The Jordan–Wigner solution of the XY model in a field on a square

Each site has a spin ½ with Pauli matrices X, Y, Z, and a string is a product of these. Enclose the lowest eigenvalue E₀ of
  (a) H = −3X₁X₂ − 3X₂X₃ − 3X₃X₄ − 3X₁X₄ + 2Y₁Y₂ + 2Y₂Y₃ + 2Y₃Y₄ + 2Y₁Y₄ − Z₁ − Z₂ − Z₃ − Z₄
  (b) H = −3X₁X₂ + X₂X₃ − 3X₃X₄ − 3X₁X₄ + 2Y₁Y₂ − Y₂Y₃ + 2Y₃Y₄ − Y₁Y₄ − Z₁ − Z₂ − Z₃ − Z₄

Bounds, including intermediate ones, are rounded outwards (lower ones down, upper ones up). Percentages come from the rounded numbers as printed.

(a) Let aⱼ = Z₁⋯Zⱼ₋₁Xⱼ and bⱼ = Z₁⋯Zⱼ₋₁Yⱼ, which all anticommute and square to 1. The parity Π = Z₁Z₂Z₃Z₄ commutes with H. Then X₁X₂ = ia₂b₁, X₂X₃ = ia₃b₂, X₃X₄ = ia₄b₃, X₁X₄ = −ia₁b₄Π, Y₁Y₂ = ia₁b₂, Y₂Y₃ = ia₂b₃, Y₃Y₄ = ia₃b₄, Y₁Y₄ = −ia₄b₁Π, Z₁ = −ia₁b₁, Z₂ = −ia₂b₂, Z₃ = −ia₃b₃, Z₄ = −ia₄b₄. So H = Σ Mⱼₖ iaⱼbₖ in each sector. Rotating the a's and the b's separately makes M diagonal, so the levels are Σ ±ε over its singular values ε. The level −Σε has Π = sign det M, and each change of a sign flips Π.

For Π = 1, M = [[1, 2, 0, 3], [−3, 1, 2, 0], [0, −3, 1, 2], [−2, 0, −3, 1]] and MMᵀ = [[14, −1, 0, 1], [−1, 14, −1, 0], [0, −1, 14, −1], [1, 0, −1, 14]], with characteristic polynomial x⁴ − 56x³ + 1172x² − 10864x + 37636 = (x² − 28x + 194)². Its roots x = ε² give
  ε² = 14 − √2, so 3.547 < ε < 3.548, twice
  ε² = 14 + √2, so 3.926 < ε < 3.927, twice
As det M = 194, no mode need be excited. The lowest level is at least −3.548 − 3.548 − 3.927 − 3.927 = −14.95 and at most −14.946.

For Π = −1, M = [[1, 2, 0, −3], [−3, 1, 2, 0], [0, −3, 1, 2], [2, 0, −3, 1]] and MMᵀ = [[14, −1, −12, −1], [−1, 14, −1, −12], [−12, −1, 14, −1], [−1, −12, −1, 14]], with characteristic polynomial x⁴ − 56x³ + 884x² − 2704x = x(x − 26)²(x − 4). Its roots x = ε² give
  ε² = 26, so ε = √26, twice
  ε² = 4, so ε = 2
  ε² = 0, so ε = 0
As det M = 0, a zero mode fixes the parity at no cost. The lowest level is −2 − √26 − √26 = −2 − 2√26 ≈ −12.1980.

So −14.950 ≤ E₀ ≤ −14.946, and the ground state has Π = 1. The term-by-term bound, −24, is 61% deeper than this lower bound.

(b) For Π = 1, M = [[1, 2, 0, 3], [−3, 1, −1, 0], [0, 1, 1, 2], [1, 0, −3, 1]] and MMᵀ = [[14, −1, 8, 4], [−1, 11, 0, 0], [8, 0, 6, −1], [4, 0, −1, 11]], with characteristic polynomial x⁴ − 42x³ + 563x² − 2482x + 441. Its roots x = ε² give
  0.43 < ε < 0.44, where it goes from about 1.1 to −19
  3.28 < ε < 3.29, where it goes from about −0.34 to 1.2
  3.32 < ε < 3.33, where it goes from about 0.55 to −1.4
  4.47 < ε < 4.48, where it goes from about −30 to 119
As det M = 21, no mode need be excited. The lowest level is at least −0.44 − 3.29 − 3.33 − 4.48 = −11.54 and at most −11.500.

For Π = −1, M = [[1, 2, 0, −3], [−3, 1, −1, 0], [0, 1, 1, 2], [−1, 0, −3, 1]] and MMᵀ = [[14, −1, −4, −4], [−1, 11, 0, 6], [−4, 0, 6, −1], [−4, 6, −1, 11]], with characteristic polynomial x⁴ − 42x³ + 575x² − 2898x + 4489. Its roots x = ε² give
  1.68 < ε < 1.69, where it goes from about 9.3 to −9.5
  2.43 < ε < 2.44, where it goes from about −6.1 to 9.8
  3.68 < ε < 3.69, where it goes from about 18 to −19
  4.43 < ε < 4.44, where it goes from about −47 to 78
As det M = 67, the lowest mode must be excited. The lowest level is at least −2.44 − 3.69 − 4.44 + 1.68 = −8.89 and at most −8.850.

So −11.540 ≤ E₀ ≤ −11.500, and the ground state has Π = 1. The term-by-term bound, −20, is 73% deeper than this lower bound.